Charge transfer with three strictly correlated electrons on 5 sites of a triangular lattice

A finite lattice model has three electrons, at most one per site. Along two unit vectors at 60°, the sites are A (3,0), B (3,1), C (0,2), D (1,2), E (2,2):

      A
       B
  C D E

The screened pair energy 200 exp(−r/3)/r is rounded to w = 143, 65, 51, 31 at squared distances r² = 1, 3, 4, 7. For 0 ≤ x ≤ 0.8 the mean occupations are ρ = A 0.8, B 0.2 + x, C 0.4, D 1 − x, E 0.6. A plan is a mixture of configurations (lists of occupied sites) with these means, and V(x) is the least mean repulsion of any plan.

The pair energies are
    B  C   D   E
A 143 31  51  65
B     31  65 143
C        143  51
D            143

Lower bounds. For a potential u on the sites, let c be the least of repulsion minus summed u over the 10 configurations. Averaging over a plan gives V(x) ≥ c + Σ u_i ρ_i(x), a line of slope u_B − u_D. Each u below is optimal at the stated x, and a configuration that attains c is in brackets.
1. At x = 0, u = (20, 34, 0, 112, 34) has c = 259 − 166 = 93 (ABD) and Σuρ = 155.2 − 78x, so V ≥ 248.2 − 78x.
2. At x = 0.8, u = (126, 204, 0, 54, 146) has c = 205 − 330 = −125 (ABC) and Σuρ = 283.2 + 150x, so V ≥ 158.2 + 150x.
3. Lines 1 and 2 cross at x ≈ 0.39, where u = (20, 98, 0, 112, 98) has c = 259 − 230 = 29 (ABD) and Σuρ = 206.4 − 14x, so V ≥ 235.4 − 14x.
4. Lines 2 and 3 cross at x ≈ 0.47, where u = (126, 204, 0, 112, 204) has c = 259 − 442 = −183 (ABD) and Σuρ = 376 + 92x, so V ≥ 193 + 92x.

Upper bounds. At both ends, and wherever the highest line changes, a plan attains it:
x = 0: 0.6 ADE + 0.2 ACD + 0.2 BCD costs 0.6·259 + 0.2·225 + 0.2·239 = 248.2.
Lines 1 and 3, x = 12.8/64 = 0.2: 0.4 ADE + 0.2 ABD + 0.2 ACE + 0.2 BCD costs 0.4·259 + 0.2·259 + 0.2·147 + 0.2·239 = 232.6.
Lines 3 and 4, x = 42.4/106 = 0.4: 0.4 ABD + 0.2 ACE + 0.2 ADE + 0.2 BCE costs 0.4·259 + 0.2·147 + 0.2·259 + 0.2·225 = 229.8.
Lines 4 and 2, x = 34.8/58 = 0.6: 0.4 ABD + 0.2 ABE + 0.2 ACE + 0.2 BCE costs 0.4·259 + 0.2·351 + 0.2·147 + 0.2·225 = 248.2.
x = 0.8: 0.4 ABE + 0.2 ABC + 0.2 ABD + 0.2 BCE costs 0.4·351 + 0.2·205 + 0.2·259 + 0.2·225 = 278.2.
Mixing neighbouring plans attains it in between, so V is exact throughout. Its greatest sag below its end-to-end chord is 33.4, and relative to that the largest gap was 37% with 2 lines and 22% with 3.

At a kink two potentials are optimal, so their difference stops a combination of counts n from fluctuating:
x | slope | in every optimal plan
0.2 | −78 → −14 | n(BE) = 1
0.4 | −14 → 92 | n(CD) = 1
0.6 | 92 → 150 | n(DE) = 1
For any bias b between −14 and 92, V(x) − bx is least at x = 0.4.